Boundary terms in a cluster bound for the Hubbard model on the hyperkagome lattice at n = 7/6

Spin-½ electrons move on an infinite three-dimensional lattice with sites A, B, C, D, E and F in each cell. Each cell's bonds, with the far end's cell offset in brackets, are A–B, A–C, A–D, B–C, B–E, C–F, D–B(1,0,0), D–E(1,0,0), E–C(0,1,0), E–F(0,1,0), F–A(0,0,1), F–D(0,0,1). Each site has four bonds.

  H = −Σ_bonds t T_ij + Σ_sites U d_i,

with T_ij = Σ_σ (c†_iσ c_jσ + h.c.), n_i = n_i↑ + n_i↓ and d_i = n_i↑ n_i↓. Here t = 1 and U = 3. There are n = 7/6 electrons per site, or 7 per cell, and e is the ground-state energy per site.

Take the cluster A000 B000 C000 D000, with sites numbered 1 to 4 in that order. Sites are named by position, so B100 is site B of cell (1,0,0). Which equalities between the means of equivalent operators raise its lower bound on e most, once the weights of H's own terms are optimized?

Bounds are rounded outwards (lower ones down, upper ones up). Gaps and percentages come from the printed numbers.

Averaging a ground state over the lattice's symmetries keeps its energy and gives equivalent terms equal means. All sites are equivalent. So if a cluster operator h has the same total coefficient, for each type of term, as one cell of H − μ Σ n_i, then 6e − 7μ = ⟨h⟩, which is at least the lowest level λ of h over all sectors of particle number and Sᶻ. Each bound has its own best μ, and a cluster's means refer to a mixture of the lowest states of h with the right density. The cluster has the bonds 12 13 14 23. Equal weights give
  h = −3(T_12 + T_13 + T_14 + T_23) + 4.5(d_1 + d_2 + d_3 + d_4) − μ[1.5(n_1 + n_2 + n_3 + n_4)],
and e ≥ −1.2146 at μ ≈ 3.36. The largest sector has 36 states. Some of the means that should agree are (uncertified)
  d_1 0.206, d_2 0.269, d_3 0.269, d_4 0.394;
  T_12 0.802, T_13 0.802, T_14 1.563, T_23 0.969;
  n_1 1.001, n_2 1.165, n_3 1.165, n_4 1.336.
The optimized weights, at μ = 3.25, round to
  h = −7.94(T_12 + T_13)/2 − 0.09 T_14 − 3.97 T_23 + 6.2 d_1 + 11.79(d_2 + d_3)/2 + 0.01 d_4 − 6.69 n_1 − 12.83(n_2 + n_3)/2 + 0.02 n_4.
With 0, 1, 2, … electrons the lowest levels are about 0.00, −14.45, −27.20, −28.025, −28.020, −28.014, −27.92, −24.47, −21.00. The proved minimum gives e ≥ [−28.0254 + 3.25 × 7]/6 ≥ −0.8793. A separate certificate, not shown, has less rounded coefficients, and its own minimum over all particle numbers gives −0.8776.

Upper bounds come from trial states. Uncorrelated sites, filled at random so as to minimize just the on-site terms, have energy 0.5. A Hartree–Fock state with no appreciable local spins and about equal densities on all sites gives e ≤ −0.5603. Separate rods holding 19/24 of the bonds, in matrix-product states of bond dimension 50, give e ≤ −0.4502. A gap is the distance from a lower bound to −0.5603, relative to the energy 0.5 + 0.5603 = 1.0603 gained over the uncorrelated sites.

If operators O₁ and O₂ are equivalent in the lattice, a multiple of O₁ − O₂ may be added to h, and the best one forces ⟨O₁⟩ = ⟨O₂⟩. We write S_i for the spin at i, X_ij = Σ_σ (c†_iσ c_jσ + h.c.) n_i,−σ, Y_ij = Σ_σ (c†_iσ c_jσ + h.c.)(n_i,−σ − n_j,−σ)² and R_kij = c†_k↑ c†_k↓ (c_i↓ c_j↑ + c_j↓ c_i↑) + h.c. For the five types of operator whose means disagree most, among simple ones on up to three orbitals, imposing just the most violated relation gives
  X_41 − X_14, with mean 0.375: e ≥ −0.8715;
  n_4 S_1·S_2 − n_2 S_1·S_4, with mean 0.271: e ≥ −0.8704;
  n_4 S_1·S_3 − n_3 S_1·S_4, with mean 0.271: e ≥ −0.8704;
  S_2·S_3 − S_1·S_4, with mean 0.251: e ≥ −0.8560;
  X_34 − X_43, with mean 0.195: e ≥ −0.8769.
Each step below makes such trials and keeps the best, reoptimizing all coefficients. An arrow is a translation, and ~ another symmetry.
step | O₁ | O₂ | their sites | ⟨O₁⟩, ⟨O₂⟩ before | both after | lower bound | its rise as a share of the starting gap
1 | S_2·S_3 | S_1·S_4 | B000 C000 ~ A000 D000 | −0.022, −0.273 | −0.048 | −0.8560 | 6.8%
2 | X_23 | X_14 | B000 C000 ~ A000 D000 | 0.584, 0.458 | 0.506 | −0.8396 | 5.2%
3 | X_21 | X_23 | B000 A000 ~ B000 C000 | 0.612, 0.506 | 0.547 | −0.8285 | 3.5%
4 | X_31 | X_41 | C000 A000 ~ D000 A000 | 0.583, 0.468 | 0.558 | −0.8245 | 1.3%
5 | Y_14 | Y_23 | A000 D000 ~ B000 C000 | 0.531, 0.412 | 0.454 | −0.8187 | 1.8%
6 | n_4 S_1·S_3 | n_3 S_1·S_4 | D000 A000 C000 ~ C000 A000 D000 | −0.019, −0.119 | −0.107 | −0.8170 | 0.5%
7 | n_1 n_4 | n_2 n_3 | A000 D000 ~ B000 C000 | 1.302, 1.247 | 1.270 | −0.8132 | 1.2%
8 | Y_23 | Y_13 | B000 C000 ~ A000 C000 | 0.468, 0.389 | 0.448 | −0.8112 | 0.6%
9 | R_123 | R_312 | A000 B000 C000 ~ C000 A000 B000 | 0.129, 0.077 | 0.110 | −0.8092 | 0.6%

At step 3 the largest mismatch, 0.130 between X_34 and X_43, would have gained 0.0001, against 0.0111 for the one kept.

Optimizing the weights of H's terms imposes 9 relations and gives −0.8776. Whole families, with P_ij = c†_i↑ c†_i↓ c_j↓ c_j↑ + h.c. and S_ij = ½ c†_i σ c_j + h.c. (σ being the Pauli matrices), add to that:
family | more relations | lower bound | share of that gap closed
+ X_ij | 9 | −0.8364 | 13%
+ n_i d_j | 9 | −0.8511 | 8.4%
+ d_i d_j | 3 | −0.8532 | 7.7%
+ S_i·S_j | 3 | −0.8555 | 7.0%
+ Y_ij | 3 | −0.8638 | 4.3%
+ n_k S_i·S_j | 4 | −0.8648 | 4.0%
+ R_kij | 4 | −0.8709 | 2.1%
+ P_ij | 3 | −0.8740 | 1.1%
+ d_k T_ij | 4 | −0.8742 | 1.1%
+ d_k S_i·S_j | 4 | −0.8745 | 1.0%
+ n_k T_ij | 4 | −0.8761 | 0.5%
+ S_k·S_ij | 4 | −0.8771 | 0.2%
+ n_i n_j | 3 | −0.8773 | 0.1%
+ the families on up to two orbitals together | 33 | −0.8042 | 23%
+ the families on up to three orbitals together | 57 | −0.8014 | 24%
The first eight families' largest mismatches at the optimized weights are X_41 0.739 against X_14 0.364; n_4 d_1 0.254 against n_1 d_4 0.194; d_1 d_4 0.025 against d_2 d_3 0.00002; S_2·S_3 −0.022 against S_1·S_4 −0.273; Y_14 0.493 against Y_23 0.367; n_4 S_1·S_2 −0.088 against n_2 S_1·S_4 −0.359; R_412 −0.016 against R_214 −0.124; P_23 0.051 against P_14 0.012.
The last row took 0.7 s from a warm start, and the nine chosen relations reach 90% of its gain over their starting point.

The gap 0.2411 of the best bound splits among the terms of H by the difference of their uncertified means:
term | coefficient per site | mean in the bound | in the best trial state | part of the gap
d_i | 3 | 0.253 | 0.340 | 0.261
T_ij | −2 | 0.781 | 0.791 | −0.020

Result: −0.8014 ≤ e ≤ −0.5603, a gap of 23%. The lower bound comes from adding the families on up to three orbitals together, by a separate certificate that is not shown.